Where are the electrons of Pa⁷⁷⁺?

Pa⁷⁷⁺ (silicon-like protactinium) has 14 electrons and a fixed nucleus, with H = Σᵢ(−½∇ᵢ² − 91/rᵢ) + W (continuum, nonrelativistic, atomic units), where W sums 1/rᵢⱼ over 91 pairs. Let n count the electrons within R of the nucleus. Bound ⟨n⟩ in an exact ground state, of energy E, for R = 0.023, 0.071, 0.1 and 0.19 bohr.

Bounds are rounded outwards (lower ones down, upper ones up). The gap and percentages come from the printed numbers.

The Hartree–Fock determinant [Ne] 3s² 3p² ³P gives E ≤ −17271. So for any number t, a lower bound L on H + tn gives, in the ground state, t⟨n⟩ ≥ L − E ≥ L + 17271. Smearing the 14 electrons to Gaussians of width s lowers their repulsion, and their difference from a screening charge (charges q shaped like exp(−r²/a²)) has a positive Coulomb energy. Dropping that square gives Onsager's inequality W ≥ Σᵢu(rᵢ) − D, with u(r) = maxₛ[Σq erf(r/√(a² + s²))/r − 1/(√(2π)s)] and D = ΣΣqq′/√(π(a² + a′²)). That leaves independent electrons, whose lowest levels we add up. At t = 0, (q, a) = (1.9, 0.017), (6.5, 0.049), (5.5, 0.13) gives D ≤ 1170.53 (the unrounded sum of self-energies near 84.7, 344, 92.8 and cross terms near 269, 89.9, 290). At a few radii, with one term for each Gaussian and the smeared electron's self-energy last, adding the terms as rounded:

r | best s | u(r) | screened charge 91 − ru
0.01 | 0.012 | 96 + 144 + 47 − 33 = 254 | 88.5
0.02 | 0.014 | 76 + 137 + 47 − 28 = 232 | 86.4
0.05 | 0.025 | 37.3 + 104.2 + 44.7 − 16.0 = 170.2 | 82.5
0.1 | 0.045 | 18.9 + 62.8 + 38.3 − 8.9 = 111.1 | 79.9
0.2 | 0.092 | 9.5 + 32.3 + 25.4 − 4.3 = 62.9 | 78.4

Lower bounds on the filled levels of −½∇² − 91/r + u are 1s² −3901.94, 2s² −883.53, 2p⁶ −868.33, 3s² −371.22, 3p² −365.33, so E ≥ −16254.02 − 1170.53 ≥ −17425. That gap, 154 or 0.89% of the upper bound's size, gets divided by t, so t can't be small, while a large t distorts the atom.

The term tn is a barrier of radius R for t > 0, which bounds the count from below, and a well for t < 0, which bounds it from above. The screening is refitted each time. The table has the best t tried from a round series, and, if that gives information, a smaller and a larger one (or two smaller ones for the well at R = 0.19, where the deepest tried was best).

R | t | L | count
0.023 | 500 | −16429 | ≥ 1.6
0.023 | 1000 | −15498 | ≥ 1.7
0.023 | 2000 | −13848 | ≥ 1.7
0.023 | −500 | −18485 | ≤ 2.5
0.023 | −1000 | −19618 | ≤ 2.4
0.023 | −2000 | −22179 | ≤ 2.5
0.071 | 150 | −16265 | ≥ 6.7
0.071 | 300 | −15210 | ≥ 6.8
0.071 | 700 | −13122 | ≥ 5.9
0.071 | −150 | −18658 | ≤ 9.3
0.071 | −300 | −19966 | ≤ 9.0
0.071 | −700 | −23987 | ≤ 9.6
0.1 | 150 | −15966 | ≥ 8.7
0.1 | 300 | −14565 | ≥ 9.0
0.1 | 700 | −11712 | ≥ 7.9
0.1 | −100 | −18465 | ≤ 12.0
0.1 | −200 | −19611 | ≤ 11.7
0.1 | −500 | −23298 | ≤ 12.1
0.19 | 100 | −16158 | ≥ 11.1
0.19 | 200 | −14987 | ≥ 11.4
0.19 | 500 | −11838 | ≥ 10.8
0.19 | −300 | −21509 | ≤ 14.2 (no information)
0.19 | −700 | −27079 | ≤ 14.1 (no information)
0.19 | −1500 | −38254 | ≤ 13.99

For the barrier of height 300 and radius 0.071, (q, a) = (2, 0.018), (5.9, 0.058), (6.1, 0.13) gives D ≤ 1051.71 and, per electron, the lower bounds 1s² −3624.73, 2s² −739.48, 2p⁶ −680.48, 3s² −338.35, 3d² −334.81, so H + tn ≥ −14157.62 − 1051.71 ≥ −15210. Hence ⟨n⟩ ≥ (−15210 + 17271)/300 ≥ 6.8.

For the well of depth 300 and radius 0.071, (q, a) = (1.7, 0.016), (7.4, 0.047), (4.9, 0.099) gives D ≤ 1386.61 and, per electron, the lower bounds 1s² −4176.17, 2p⁶ −1087.52, 2s² −1061.15, 3d⁴ −394.73, so H + tn ≥ −18578.68 − 1386.61 ≥ −19966. Hence ⟨n⟩ ≤ (−19966 + 17271)/(−300) ≤ 9.0.

Taking the best rows, and that the count lies between 0 and 14:

R | subshells with ⟨r⟩ < R | determinant's count | certified count | enclosed charge 91 − ⟨n⟩
0.023 | 1s | 2.0 | 1.7 to 2.4 | 88.6 to 89.3
0.071 | 1s 2s 2p | 8.0 | 6.8 to 9.0 | 82.0 to 84.2
0.1 | 1s 2s 2p | 9.8 | 9.0 to 11.7 | 79.3 to 82.0
0.19 | 1s 2s 2p 3s 3p | 13.0 | 11.4 to 13.99 | 77.01 to 79.6

The intervals span 35%, 28%, 28% and 20% of the determinant's counts. On average at most 2.6 electrons lie beyond 0.19 bohr, and at least 0.01 do.